How low can the lattice energy of rigid-ion LiNbF₆ be, over all crystal structures?

Ions are modelled as classical hard spheres with central point charges: Li⁺ of radius 0.75 Å, Nb⁵⁺ of radius 0.65 Å and F⁻ of radius 1.35 Å. Two ions that don't overlap have the energy Z_i Z_j/r, with r in Å, so the unit is e²/(4πε₀ Å), about 14.4 eV. The radii only define a model, which needn't reproduce a real compound. Bound E₀, the infimum of the Ewald energy per formula unit over all periodic arrangements with the composition LiNbF₆, at any density and with any cell.

Bounds are rounded outwards (lower ones down, upper ones up). Gaps come from the printed bounds.

Onsager spreads each charge over its ion's surface. By Newton's theorem no pair energy changes, and the total with the self-energies Z²/(2R) is a nonnegative field energy. So E₀ ≥ −(1/0.75 + 25/0.65 + 6/1.35)/2 ≈ −(1.3333 + 38.4615 + 4.4444)/2 ≥ −22.2. Shells of like sign may overlap, since that only lowers their repulsion. So the cations' shells can grow by δ if the anions' shrink by δ. The best δ solves 1/(0.75 + δ)² + 25/(0.65 + δ)² = 6/(1.35 − δ)², and δ = 0.7 gives E₀ ≥ −(1/1.45 + 25/1.35 + 6/0.65)/2 ≈ −(0.6897 + 18.5185 + 9.2308)/2 ≥ −14.22.

The contact distances are Li–Li 1.5, Li–Nb 1.4, Li–F 2.1, Nb–Nb 1.3, Nb–F 2, F–F 2.7, and the radius ratios are 0.56 and 0.48. Each structure type (or its antitype) below has its free parameters tuned within a range and is shrunk until ions touch. Only the nearest shells are listed.
type | F around Li | F around Nb | touching, to 0.5% | volume (Å³) | E, at most
NaSbF₆ | 6 at 2.12, 24 at 4.58 | 6 at 2.00, 24 at 4.63 | Nb–F | 139 | −10.662
The first is Fm-3m with a = 8.230, Li at (1/2, 1/2, 1/2), Nb at (0, 0, 0), F at (0.243, 0, 0).
The NaSbF₆ type lies 3.558 above the better smearing bound. No shells overlap in it, so all of that is field energy.

More generally, replace each pair energy by a smooth h_ij(r) that is no larger beyond contact. If the matrix of Fourier transforms ĥ_ij(k) is positive semidefinite, the sum of h over all pairs and self-pairs is a sum of squares over k, so E₀ ≥ −[h_LiLi(0) + h_NbNb(0) + 6h_FF(0)]/2. A semidefinite program takes h_ij as a Gaussian-smoothed pair energy plus a polynomial in r² times a Gaussian, and interval arithmetic verifies it. Its dual is the relaxed optimum, a set of neighbour shells (uncertified, and counted only above 0.02 neighbours) that no crystal need have. Gaps are relative to the best lattice energy found.
method | F touching Li | F touching Nb | h_LiLi(0), h_NbNb(0), h_FF(0) | lower bound | gap | seconds (per Gaussian width)
ionic radii | – | – | 1.333, 38.462, 0.741 | −22.2 | 108% | –
shifted radii | – | – | 0.690, 18.519, 1.538 | −14.22 | 33% | –
degree 3 | 1.72 | 9.19 | 0.5085, 13.3968, 1.5693 | −11.661 | 9.4% | 0.3
degree 7 | 1.7 | 8.72 | 0.5122, 13.4859, 1.4920 | −11.476 | 7.6% | 0.6
degree 15 | 1.73 | 8.66 | 0.5106, 13.4530, 1.4921 | −11.459 | 7.5% | 1.2
degree 23 | 1.73 | 8.66 | 0.511, 13.452, 1.492 | −11.458 | 7.5% | 2.6
So −11.458 ≤ E₀ ≤ −10.662.

nearest shells | relaxed optimum | NaSbF₆ type
Li around Li | 1.61 at 5.46, 2.08 at 8.43 | 12 at 5.82, 6 at 8.23
Nb around Li | 1.15 at 4.22, 1.74 at 5.35 | 6 at 4.12, 8 at 7.13
F around Li | 1.73 at 2.10, 6.54 at 4.24 | 6 at 2.12, 24 at 4.58
Nb around Nb | 5.7 at 4.12, 10.4 at 5.24 | 12 at 5.82, 6 at 8.23
F around Nb | 8.66 at 2.00, 34 at 4.14 | 6 at 2.00, 24 at 4.63
F around F | 11.4 at 2.70, 16.8 at 4.17 | 4 at 2.83, 4 at 2.99
Without the hard cores between like charges, the bound falls to −12.85, and the optimum has F–F pairs at 1.70.